Handy–Bessis bounds for the potential 5x on 0 < x < 3

A particle is held in 0 < x < 3 by hard walls, where ψ = 0. It has H = p² + V, with V = 5x and ħ = 2m = 1. Bound the lowest level, E₀.

Bounds, including derived ones, are rounded outwards (lower ones down, upper ones up). Widths and widening factors come from the printed numbers.

The lowest state has no node, so μₜ = ∫xᵗψ dx are the moments of a positive measure. For a test function h, (H − E)h = R with
  R = −h″ + (5x − E)h.
At E = E₀, ∫Rψ dx = −σ₋h(0) − σ₊h(3), where σ₋ = |ψ′| at x = 0 and σ₊ = |ψ′| at x = 3. Taking h = xᵗ gives
  5μₜ₊₁ − Eμₜ − t(t − 1)μₜ₋₂ + σ₋δₜ₀ + σ₊·3ᵗ = 0
With μ₀ = 1, in terms of E, μ₁ and μ₂,
  σ₊ = (Eμ₁ − 5μ₂)/3
  σ₋ = (3E − 15μ₁ − Eμ₁ + 5μ₂)/3
  μ₃ = 0.4 − 0.6Eμ₁ + 3μ₂ + 0.2Eμ₂
  μ₄ = 0.08E + 1.2μ₁ − 1.8Eμ₁ − 0.12E²μ₁ + 9μ₂ + 0.6Eμ₂ + 0.04E²μ₂

Their Hankel matrix must be positive, also when weighted by 3x − x². For instance,
  μ₁μ₃ − μ₂² = 0.4μ₁ − 0.6Eμ₁² + 3μ₁μ₂ + 0.2Eμ₁μ₂ − μ₂² ≥ 0
  μ₂μ₄ − μ₃² = −0.16 + 0.48Eμ₁ − 2.4μ₂ − 0.08Eμ₂ − 0.36E²μ₁² + 1.2μ₁μ₂ + 1.8Eμ₁μ₂ + 0.12E²μ₁μ₂ − 0.6Eμ₂² ≥ 0
Where that fails, some h has R > 0 and is not negative at a wall, which the integral above forbids at E₀. At E = 5.6,
  h = x³ − 4x² + 4.6x + 0.1
  h″ = 6x − 8
  R = 5x⁴ − 25.6x³ + 45.4x² − 31.26x + 7.44
R is positive for 0 < x < 3, with minimum 0.15 at x ≈ 0.605. As h > 0 too, the local energy E + R/h exceeds E, and E₀ > 5.6 (Barta).
At E = 6.7,
  h = −x⁷ + 16x⁶ − 97x⁵ + 274x⁴ − 323x³ − 7x² + 231x + 0.1
  h″ = −42x⁵ + 480x⁴ − 1940x³ + 3288x² − 1938x − 14
  R = −5x⁸ + 86.7x⁷ − 592.2x⁶ + 2061.9x⁵ − 3930.8x⁴ + 4069.1x³ − 2086.1x² + 390.8x + 13.33
R is positive for 0 < x < 3, with minimum 0.29 at x ≈ 0.682. Also h > 0, so E₀ > 6.7.
At E = 9,
  h = x⁵ − 7x⁴ + 15x³ − 4x² − 12x + 0.2
  h″ = 20x³ − 84x² + 90x − 8
  R = 5x⁶ − 44x⁵ + 138x⁴ − 175x³ + 60x² + 19x + 6.2
R is positive for 0 < x < 3, with minimum 0.30 at x ≈ 1.59. Here h(0) = 0.2 and h(3) = 9.2, and h changes sign at x ≈ 0.0166 and 1.98. Kept only where h < 0, so that hR < 0, the test function is a trial state of energy below E, so E₀ < 9.
At E = 6.93,
  h = x⁷ − 20x⁶ + 132x⁵ − 389x⁴ + 490x³ − 72x² − 251x + 0.05
  h″ = 42x⁵ − 600x⁴ + 2640x³ − 4668x² + 2940x − 144
  R = 5x⁸ − 106.93x⁷ + 798.6x⁶ − 2901.76x⁵ + 5745.77x⁴ − 6395.7x³ + 3911.96x² − 1200.32x + 143.6535
R is positive for 0 < x < 3, with minimum 0.11 at x ≈ 1.05. Here h(0) = 0.05 and h(3) = 3.05, and h changes sign at x ≈ 1.99×10⁻⁴ and 2.45, so E₀ < 6.93.
The table has the best bounds found as more moments are used, each with an exactly checked h. Diagonalization guides the search for E. The interval's width is relative to the first excitation energy, E₁ − E₀ ≈ 5.28.

moments up to | matrix size | E₀ | width | seconds
x² | 2 | ≥ −0.1 | — | 0.03
x⁴ | 3 | ≥ 5.9 | — | 0.03
x⁶ | 4 | [6.3, 8.3] | 0.38 | 0.04
x⁸ | 5 | [6.73, 6.91] | 0.034 | 0.05
x¹⁰ | 6 | [6.829, 6.844] | 0.0028 | 0.05
x¹² | 7 | [6.8375, 6.8399] | 4.5×10⁻⁴ | 0.05
x¹⁴ | 8 | [6.838433, 6.838488] | 1.0×10⁻⁵ | 0.09
x¹⁶ | 9 | [6.8384636, 6.8384683] | 8.9×10⁻⁷ | 0.08
x²⁰ | 11 | [6.83846633, 6.83846634] | 1.9×10⁻⁹ | 0.1

With moments up to x⁸: leaving out the matrix weighted by 3x − x² widens the interval to [6.44, 6.92], by a factor of 2.7.

E₀ is concave in the coefficient of x in V, with slope ⟨x⟩. The same method gives E₀ ≥ 6.4696992 at 4.6 and E₀ ≥ 7.1978033 at 5.4. The chords to E₀ ≤ 6.83846634 at 5 put ⟨x⟩ in [0.898, 0.922], and diagonalization gives 0.910.

Let E* be the lowest level for V = 2.5x. With test functions h,
  R = −h″ + (2.5x − E)h
  2.5μₜ₊₁ − Eμₜ − t(t − 1)μₜ₋₂ + σ₋δₜ₀ + σ₊·3ᵗ = 0
  σ₊ = (2Eμ₁ − 5μ₂)/6
  σ₋ = (6E − 15μ₁ − 2Eμ₁ + 5μ₂)/6
  μ₃ = 0.8 − 1.2Eμ₁ + 3μ₂ + 0.4Eμ₂
At E = 4.1,
  h = −x⁵ + 6.5x⁴ − 10x³ − 12.5x² + 33x + 0.1
  h″ = −20x³ + 78x² − 60x − 25
  R = −2.5x⁶ + 20.35x⁵ − 51.65x⁴ + 29.75x³ + 55.75x² − 75.05x + 24.59
R is positive for 0 < x < 3, with minimum 0.25 at x ≈ 0.744. Also h > 0, so E* > 4.1.
At E = 4.37,
  h = −x⁷ − 300x⁶ + 3400x⁵ − 13960x⁴ + 22800x³ − 3030x² − 20940x + 10
  h″ = −42x⁵ − 9000x⁴ + 68000x³ − 167520x² + 136800x − 6060
  R = −2.5x⁸ − 745.63x⁷ + 9811x⁶ − 49716x⁵ + 127005.2x⁴ − 175211x³ + 128411.1x² − 45267.2x + 6016.3
R is positive for 0 < x < 3, with minimum 23 at x ≈ 0.396. Here h(0) = 10 and h(3) = 73, and h changes sign at x ≈ 4.78×10⁻⁴ and 2.98, so E* < 4.37.
Moments up to x²⁰ put E* in [4.33339790, 4.33339791], and E* − E₀ in [−2.50506844, −2.50506842].